Magnetization steps of spins 3/2 on a ring of 10

All 10 sites have spin s = 3/2. H = Σ J Sᵢ·Sⱼ over 10 bonds:
J = 1 on 1–2, 1–10, 2–3, 3–4, 4–5, 5–6, 6–7, 7–8, 8–9, 9–10
Bound the lowest energy E(S) of each total spin. With M the total Sᶻ, which M are provably the ground state's in H − hM?

Bounds on E(S) are rounded outwards (lower ones down, upper ones up). Gaps, steps and percentages come from the printed numbers.

The polarized state has E(15) = 10×2.25 = 22.5. A magnon Σ uᵢS⁻ᵢ lowers this by ε if εuᵢ = Σⱼ J sⱼ(uᵢ − uⱼ). Here Σⱼ J sⱼ is 3 on every site, which leads to ε(ε − 6)(ε² − (9/2)ε + 9/4)²(ε² − (15/2)ε + 45/4)² = 0. The largest ε is 6. With each spin split into 2s spins 1/2, magnons are bosons whose hard cores and SᶻSᶻ repulsion (J > 0) only raise the energy, so E(15 − k) ≥ 22.5 − 6k, and ε is the saturation field. A mode with this ε has u = 1 on {1,3,5,7,9} and −1 on {2,4,6,8,10}.

For S = 4, split H − 2M into solvable pieces, whose minima add up to a lower bound. S(A) sums the spins on the sites A, and a ⊗ b → c gives the sizes of two spins and of their sum. M′ is a piece's own M:
  S₁·S₂ − M′ is least at 3/2 ⊗ 3/2 → 0: −3.75 − 1×0 = −3.75; likewise S₁·S₁₀, S₂·S₃, S₃·S₄, S₄·S₅, S₅·S₆, S₆·S₇, S₇·S₈, S₈·S₉ and S₉·S₁₀
The pieces' fields total 2×1 = 2 on every site. The sum is −10×3.75 = −37.5, so at M = S, E(S) ≥ −37.5 + 2S.

A moment bound minimizes ⟨H⟩ requiring only ⟨O†O⟩ ≥ 0 for spin polynomials O of a given degree (at degree 3, scalars and vectors on connected sites), and that S² acts as S(S+1) in the moments used. From degree 2 it also uses two facts about a sector's lowest state: ⟨[H, Sᵢ·Sⱼ×Sₖ]⟩ = 0, and ⟨[O, [H, O]]⟩ ≥ 0 for O = Σ c Sᵢ·Sⱼ. At S = 4 the sizes are 5 (<0.1 s), 76 (<0.1 s) and 149 (0.1 s) moments. Certified bounds on E(S), with the pieces retuned for each S:
S | multiplets | magnons ≥ | pieces ≥ | degree 1 ≥ | degree 2 ≥ | degree 3 ≥ | trial ≤
14 | 9 | 16.500 | 16.500 | 4.499 | 16.229 | 16.491 | 16.500
13 | 45 | 10.500 | 10.500 | −1.101 | 10.355 | 10.646 | 10.740
12 | 165 | 4.500 | 4.500 | −6.301 | 4.878 | 5.201 | 5.334
11 | 485 | −1.500 | −1.500 | −11.101 | −0.199 | 0.148 | 0.307
10 | 1197 | −7.500 | −7.500 | −15.501 | −4.874 | −4.514 | −4.339
9 | 2553 | −13.500 | −11.500 | −19.501 | −9.144 | −8.782 | −8.599
8 | 4785 | −19.500 | −15.500 | −23.101 | −13.005 | −12.654 | −12.466
7 | 7965 | −25.500 | −19.500 | −26.301 | −16.454 | −16.124 | −15.936
6 | 11,845 | −31.500 | −23.500 | −29.101 | −19.487 | −19.188 | −19.004
5 | 15,753 | −37.500 | −27.500 | −31.501 | −22.103 | −21.840 | −21.665
4 | 18,657 | −43.500 | −29.500 | −33.501 | −24.295 | −24.075 | −23.910
3 | 19,425 | −49.500 | −30.000 | −35.101 | −26.055 | −25.879 | −25.731
2 | 17,225 | −55.500 | −30.000 | −36.301 | −27.374 | −27.240 | −27.114
1 | 11,925 | −61.500 | −30.000 | −37.101 | −28.246 | −28.138 | −28.049
0 | 4269 | −67.500 | −30.000 | −37.501 | −28.679 | −28.564 | −28.518

Relative to the spectrum's width, about 22.5 + 28.518 = 51.018, the worst gaps to the trial energies are 76% for magnons (at S = 0), 11% for pieces (at S = 5), 24% for degree 1 (at S = 14), 1.1% for degree 2 (at S = 9) and 0.37% for degree 3 (at S = 7).

M = S is lowest wherever its trial energy − hS is below the lower bound − hS′ of every other spin S′. That proves these steps below saturation:
  M = 0 between h = 0 and −28.138 + 28.518 = 0.38
  M = 1 between h = −28.049 + 28.564 = 0.515 and −27.24 + 28.049 = 0.809
  M = 2 between h = −27.114 + 28.138 = 1.024 and −25.879 + 27.114 = 1.235
  M = 3 between h = −25.731 + 27.24 = 1.509 and −24.075 + 25.731 = 1.656
  M = 4 between h = −23.91 + 25.879 = 1.969 and −21.84 + 23.91 = 2.07
  M = 5 between h = −21.665 + 24.075 = 2.41 and −19.188 + 21.665 = 2.477
  M = 6 between h = −19.004 + 21.84 = 2.836 and −16.124 + 19.004 = 2.88
  M = 7 between h = −15.936 + 19.188 = 3.252 and −12.654 + 15.936 = 3.282
  M = 8 between h = −12.466 + 16.124 = 3.658 and −8.782 + 12.466 = 3.684
  M = 9 between h = −8.599 + 12.654 = 4.055 and −4.514 + 8.599 = 4.085
  M = 10 between h = −4.339 + 8.782 = 4.443 and 0.148 + 4.339 = 4.487
  M = 11 between h = 0.307 + 4.514 = 4.821 and 5.201 − 0.307 = 4.894
  M = 12 between h = 5.334 − 0.148 = 5.186 and 10.646 − 5.334 = 5.312
  M = 13 between h = 10.74 − 5.201 = 5.539 and 16.5 − 10.74 = 5.76
  M = 14 between h = 16.5 − 10.646 = 5.854 and 22.5 − 16.5 = 6
The widest of these, at M = 0, spans 6.3% of the saturation field. The graph is bipartite, so Lieb–Mattis gives S = 0 at h = 0 without any numerics.